Bi⁷²⁺ with a weaker or stronger exclusion principle

Bi⁷²⁺ (sodium-like bismuth) has 11 electrons and a fixed nucleus, with H = Σᵢ(−½∇ᵢ² − 83/rᵢ) + W (continuum, nonrelativistic, atomic units), where W sums 1/rᵢⱼ over 55 pairs. Suppose that the electrons were fermions with g spin states: g = 2 is the real case, and g = 11 has the same lowest energy as bosons. Bound the lowest energy E(g) for g = 1, 2, 3, 6 and 11.

Bounds on energies and on their ratios are rounded outwards (lower ones down, upper ones up). Gaps and percentages come from the printed numbers.

Without W, shell n holds gn² particles at −3444.5/n²:

g | shell populations | Σ 1/(2n²) | E(g) ≥
1 | 1, 4, 6 | 4/3 | −9186
2 | 2, 8, 1 | 37/18 | −14161
3 | 3, 8 | 5/2 | −17223
6 | 6, 5 | 29/8 | −24973
11 | 11 | 11/2 | −37890

Smearing the 11 electrons to Gaussians of width s lowers their repulsion, and their difference from a screening charge (charges q shaped like exp(−r²/a²)) has a positive Coulomb energy. Dropping that square gives Onsager's inequality W ≥ Σᵢu(rᵢ) − D, with u(r) = maxₛ[Σq erf(r/√(a² + s²))/r − 1/(√(2π)s)] and D = ΣΣqq′/√(π(a² + a′²)). That leaves independent electrons, whose lowest levels we add up. This holds for every g, with g(2l + 1) places in each level of −½∇² − 83/r + u.

For g = 1, (q, a) = (1.3, 0.026), (3.5, 0.061), (6.2, 0.15) gives D ≤ 496.67 and, per electron, the lower bounds 1s −3318.75, 2s −769.56, 2p³ −762.55, 3s −324.12, 3p³ −320.77, 3d² −314.67, so E(1) ≥ −8291.73 − 496.67 ≥ −8789. Hartree–Fock for 1s 2s 2p³ 3s 3p³ 3d² gives E(1) ≤ −8734.

For g = 2, (q, a) = (1.7, 0.018), (5.9, 0.052), (3.3, 0.11) gives D ≤ 813.64 (the unrounded sum of self-energies near 64.1, 267, 39.5 and cross terms near 206, 56.8, 181) and, per electron, the lower bounds 1s² −3252.06, 2s² −743.11, 2p⁶ −730.18, 3s −316.56, so E(2) ≥ −12687.98 − 813.64 ≥ −13502. Hartree–Fock for [Ne] 3s gives E(2) ≤ −13379.

For g = 3, (q, a) = (2.1, 0.015), (3.9, 0.042), (5, 0.08) gives D ≤ 982.74 and, per electron, the lower bounds 1s³ −3218.40, 2s³ −734.07, 2p⁵ −719.09, so E(3) ≥ −15452.86 − 982.74 ≥ −16436. Hartree–Fock for 1s³ 2s³ 2p⁵ gives E(3) ≤ −16270.

For g = 6, (q, a) = (2.4, 0.011), (3.4, 0.022), (5.1, 0.073) gives D ≤ 1378.73 and, per electron, the lower bounds 1s⁶ −3145.67, 2s⁵ −724.52, so E(6) ≥ −22496.62 − 1378.73 ≥ −23876. Hartree–Fock for 1s⁶ 2s⁵ gives E(6) ≤ −23584.

For g = 11, (q, a) = (1.9, 0.0082), (6, 0.016), (3.1, 0.03) gives D ≤ 2747.52 (the unrounded sum of self-energies near 176, 898, 128 and cross terms near 715, 214, 617) and, per electron, the lower bounds 1s¹¹ −2992.34, so E(11) ≥ −32915.74 − 2747.52 ≥ −35664. Hartree–Fock for 1s¹¹ gives E(11) ≤ −35097. By hand, 11 copies of exp(−ζr) with ζ = 83 − 5 × 10/16 = 79.875 give −11ζ²/2 ≤ −35090.

Each gap, split by evaluating the steps in the determinant, against its exchange and self-interaction energy X (uncertified):

g | gap | gap/upper bound's size | smearing loss | dropped square | the rest | X | gap/X
1 | 55 | 0.63% | 21 | 32 | 2 | 109 | 0.50
2 | 123 | 0.92% | 58 | 64 | 1 | 144 | 0.85
3 | 166 | 1.0% | 80 | 84 | 2 | 159 | 1.0
6 | 292 | 1.2% | 142 | 148 | 2 | 190 | 1.5
11 | 567 | 1.6% | 262 | 301 | 4 | 273 | 2.1

Thomas–Fermi theory would make E proportional to g^(2/3), which ratios of the bounds can test.

g | (g/2)^(2/3) | E(g)/E(2), certified | that scaling is
1 | 0.630 | 0.646 to 0.657 | too small
3 | 1.310 | 1.205 to 1.229 | too large
6 | 2.080 | 1.746 to 1.785 | too large
11 | 3.116 | 2.599 to 2.666 | too large

So the exclusion principle costs Bi⁷²⁺ between 21595 and 22285 hartree.